Ising model on the tetragonal lattice of chains, with J₁, J₂, J₃, J₃′, J₄ and J₅′

The infinite tetragonal lattice of chains consists of the integer points (x, y, z), with metric R² = 3x² + 3y² + z². Each site has a spin σ = ±1, and H = Σ J σᵢσⱼ, counting each pair once, with couplings labelled by symmetry class.

class | R² | example | pairs per site
1 | 1 | (0,0,0) to (0,0,1) | 1
2 | 3 | (0,0,0) to (1,0,0) | 2
3 | 4 | (0,0,0) to (1,0,1), Δz = ±1 | 4
3′ | 4 | (0,0,0) to (0,0,2), Δz = ±2 | 1
4 | 6 | (0,0,0) to (1,1,0) | 2
5′ | 7 | (0,0,0) to (1,1,1), Δz = ±1 | 4

Bound the ground-state energy per site, E₀, for (J₁, J₂, J₃, J₃′, J₄, J₅′) = (4, 2, −2, 4, −3, −2), (−10, 10, 3, 10, 10, −4), (3, 1, −1, 1, 1, −1), (−3, −1, 1, −1, 1, 1) and (−12, −1, 4, −1, 1, −1).

With spatial averages C = ⟨σᵢσⱼ⟩, the energy per site is E = J₁C₁ + 2J₂C₂ + 4J₃C₃ + J₃′C₃′ + 2J₄C₄ + 4J₅′C₅′. An inequality that holds in every state of a small cluster can be averaged over all the cluster's symmetry images. That makes it a linear constraint on these moments in any configuration, periodic or not. Below, a, b, c, … are the values on a cluster's sites, in order, and brackets give the classes of their pairs. Each step adds a constraint that the last optimum violates, and minimizes E again. The steps were picked from a wider search, with the final certificate known.

For (4, 2, −2, 4, −3, −2), E = 4C₁ + 4C₂ − 8C₃ + 4C₃′ − 6C₄ − 8C₅′. Term by term, E ≥ −34 at the moments (C₁, C₂, C₃, C₃′, C₄, C₅′) = (−1, −1, 1, −1, 1, 1).
On the equilateral triangle a (0,0,0), b (1,0,1), c (0,0,2) [ab, bc in class 3; ac in 3′], ⟨(a−b+c)²⟩ = 3 − 4C₃ + 2C₃′ ≥ 1, as the sum is odd, so L₁ = 1 − 2C₃ + C₃′ ≥ 0. It was −2 at the last optimum; now linear programming gives E ≥ −26 at (−1, −1, 1, 1, 1, 1).
On the right triangle a (0,0,0), b (1,1,0), c (0,0,1) [ac in 1; ab in 4; bc in 5′], (a−b+c)² ≥ 1 gives L₂ = 1 + C₁ − C₄ − C₅′ ≥ 0. It was −2; now E ≥ −18 at (1, −1, 1, 1, 1, 1).
On (0,0,0), (1,0,0), (0,0,1) [ac in 1; ab in 2; bc in 3], (a+b−c)² ≥ 1 gives L₃ = 1 − C₁ + C₂ − C₃ ≥ 0. It was −2; now E ≥ −16 at (0, −1, 0, −1, 0, 1).
On (0,0,0), (1,1,1), (0,0,2) [ac in 3′; ab, bc in 5′], (a−b+c)² ≥ 1 gives L₄ = 1 + C₃′ − 2C₅′ ≥ 0. It was −2; now E ≥ −14 at (−1, −1, 1, 1, −1, 1).
The certificate is E + 14 = 3L₁ + 6L₂ + 2L₃ + L₄ + 2(1 + C₂), in which no term is negative. From above, a search of periodic cells suggests σ = −1 only where 2x + 2y + z ≡ 0, 1 mod 4 (4-site cell). Per cell 2 of 4, 8 of 8, 8 of 16, 4 of 4, 0 of 8 and 8 of 16 pairs are antiparallel, and the moments are (0, −1, 0, −1, 1, 0), so E₀ = −14.
Relative to the ordering energy (a uniformly random configuration’s energy minus this one’s), 14, the gap went 143%, 86%, 29%, 14%, 0, and dropping one constraint reopens it to 43% (L₁), 86% (L₂), 29% (L₃) or 14% (L₄). The simpler choice of σ = −1 only where x + y + z ≡ 0 mod 2 (2-site cell) has moments (−1, −1, 1, 1, 1, −1), so the certificate's nonzero term is L₄ = 4, and it lies 4 above the lower bound.

For (−10, 10, 3, 10, 10, −4), E = −10C₁ + 20C₂ + 12C₃ + 10C₃′ + 20C₄ − 16C₅′. With L₁ to L₄, E ≥ −72 at (1, −1, −1, −1, −1, 0).
On the sites of L₂, (a+b−c)² ≥ 1 gives L₅ = 1 − C₁ + C₄ − C₅′ ≥ 0. It was −1; now E ≥ −62 at (0, −1, −1, −1, −1, 0).
On (0,0,0), (1,0,0), (0,1,0) [ab, ac in 2; bc in 4], (a+b+c)² ≥ 1 gives L₆ = 1 + 2C₂ + C₄ ≥ 0. It was −2; now E ≥ −42 at (1, −1/2, −1, −1, 0, 0).
On the sites of L₁, (a+b+c)² ≥ 1 gives L₇ = 1 + 2C₃ + C₃′ ≥ 0. It was −2; now E ≥ −30 at (2/3, −1/3, 0, −1, −1/3, 0).
The certificate is E + 30 = 3L₄ + 10L₅ + 10L₆ + 6L₇ + (1 + C₃′). Take σ = −1 only where 2y + z ≡ 0, 1 mod 4 (4-site cell). Per cell 2 of 4, 4 of 8, 8 of 16, 4 of 4, 8 of 8 and 8 of 16 pairs are antiparallel, and the moments are (0, 0, 0, −1, −1, 0), so E₀ = −30.
Relative to the ordering energy, 30, the gap went 140%, 107%, 40%, 0, and dropping one constraint reopens it to 20% (L₄), 60% (L₅), 67% (L₆) or 40% (L₇). The simpler choice of σ = −1 only where x + y ≡ 0 mod 2 (2-site cell) has moments (1, −1, −1, 1, 1, 1), so the certificate's nonzero term is 1 + C₃′ = 2, and it lies 2 above the lower bound.

For (3, 1, −1, 1, 1, −1), E = 3C₁ + 2C₂ − 4C₃ + C₃′ + 2C₄ − 4C₅′. With L₁ to L₇, E ≥ −12 at (−1, 0, 1, 1, −1, 1).
On (0,0,0), (0,1,0), (1,0,1) [ab in 2; ac in 3; bc in 5′], (a+b−c)² ≥ 1 gives L₈ = 1 + C₂ − C₃ − C₅′ ≥ 0. It was −1; now E ≥ −10 at (−1, 1, 1, 1, −1, 1).
On the sites of L₃, (a−b+c)² ≥ 1 gives L₉ = 1 + C₁ − C₂ − C₃ ≥ 0. It was −2; now E ≥ −8 at (−1, 0, 0, 1, −1, 1).
The certificate is E + 8 = L₄ + L₆ + 2L₈ + 2L₉ + (1 + C₁) + (1 + C₄). Take σ = −1 only where y + z ≡ 0 mod 2 (2-site cell). Per cell 2 of 2, 2 of 4, 4 of 8, 0 of 2, 4 of 4 and 0 of 8 pairs are antiparallel, which matches the optimum, so E₀ = −8.
Relative to the ordering energy, 8, the gap went 50%, 25%, 0, and dropping one constraint reopens it to 25% (L₄), 8.3% (L₆), 17% (L₈) or 25% (L₉). For general couplings the multipliers are J₃′ on L₄, J₂ − 2J₃ + 2J₃′ + 4J₅′ on L₆, −2J₃′ − 4J₅′ on L₈, 2J₃′ + 4J₅′ − 4J₃ on L₉, J₁ + 4J₃ − 2J₃′ − 4J₅′ on (1 + C₁) and 2J₃ + 2J₄ − J₂ − 2J₃′ − 4J₅′ on (1 + C₄). Varying J₃′ alone, the proof holds for 1/2 ≤ J₃′ ≤ 3/2.

For (−3, −1, 1, −1, 1, 1), E = −3C₁ − 2C₂ + 4C₃ − C₃′ + 2C₄ + 4C₅′. With L₁ to L₉, E ≥ −16 at (1, 1, −1, 1, −1, −1).
On the sites of L₃, (b+c−a)² ≥ 1 gives L₁₀ = 1 − C₁ − C₂ + C₃ ≥ 0. It was −2; now E ≥ −11 at (0, 0, −1, 1, −1, −1).
On the sites of L₈, (a+b+c)² ≥ 1 gives L₁₁ = 1 + C₂ + C₃ + C₅′ ≥ 0. It was −1; now E ≥ −10 at (1, 0, 0, 1, −1, −1).
The certificate is E + 10 = 3L₁₀ + L₁₁ + (1 − C₃′) + 2(1 + C₄) + 3(1 + C₅′). Take σ = −1 only where y ≡ 0 mod 2 (2-site cell). Per cell 0 of 2, 2 of 4, 4 of 8, 0 of 2, 4 of 4 and 8 of 8 pairs are antiparallel, which matches the optimum, so E₀ = −10.
Relative to the ordering energy, 10, the gap went 60%, 10%, 0, and dropping one constraint reopens it to 60% (L₁₀) or 10% (L₁₁). For general couplings the multipliers are J₂ − J₁ − 2J₃ on L₆, −J₁ on L₁₀, J₁ + 4J₃ on L₁₁, −J₃′ on (1 − C₃′), J₁ − J₂ + 2J₃ + 2J₄ on (1 + C₄) and 4J₅′ − J₁ − 4J₃ on (1 + C₅′). Varying J₅′ alone, the proof holds for J₅′ ≥ 1/4.

For (−12, −1, 4, −1, 1, −1), E = −12C₁ − 2C₂ + 16C₃ − C₃′ + 2C₄ − 4C₅′. With L₁ to L₁₁, E ≥ −29 at (1, −1, −1, 1, 1, 1).
The certificate is E + 29 = 2L₅ + 2L₁₀ + 8(1 − C₁) + 14(1 + C₃) + (1 − C₃′) + 2(1 − C₅′). Take σ = −1 only where x + y ≡ 0 mod 2 (2-site cell). Per cell 0 of 2, 4 of 4, 8 of 8, 0 of 2, 0 of 4 and 0 of 8 pairs are antiparallel, which matches the optimum, so E₀ = −29.
Relative to the ordering energy, 29, dropping one constraint reopens the gap to 14% (L₁₀). Dropping just L₅ costs nothing. As C₂ = −1 − L₁₀ + (1 − C₁) + (1 + C₃), and C₂ ≥ −1 always, any configuration within ε of E₀ has −1 ≤ C₂ ≤ −1 + (1/8)ε.

The searches whose results were kept took under 0.01 s, with candidate clusters and inequalities already listed.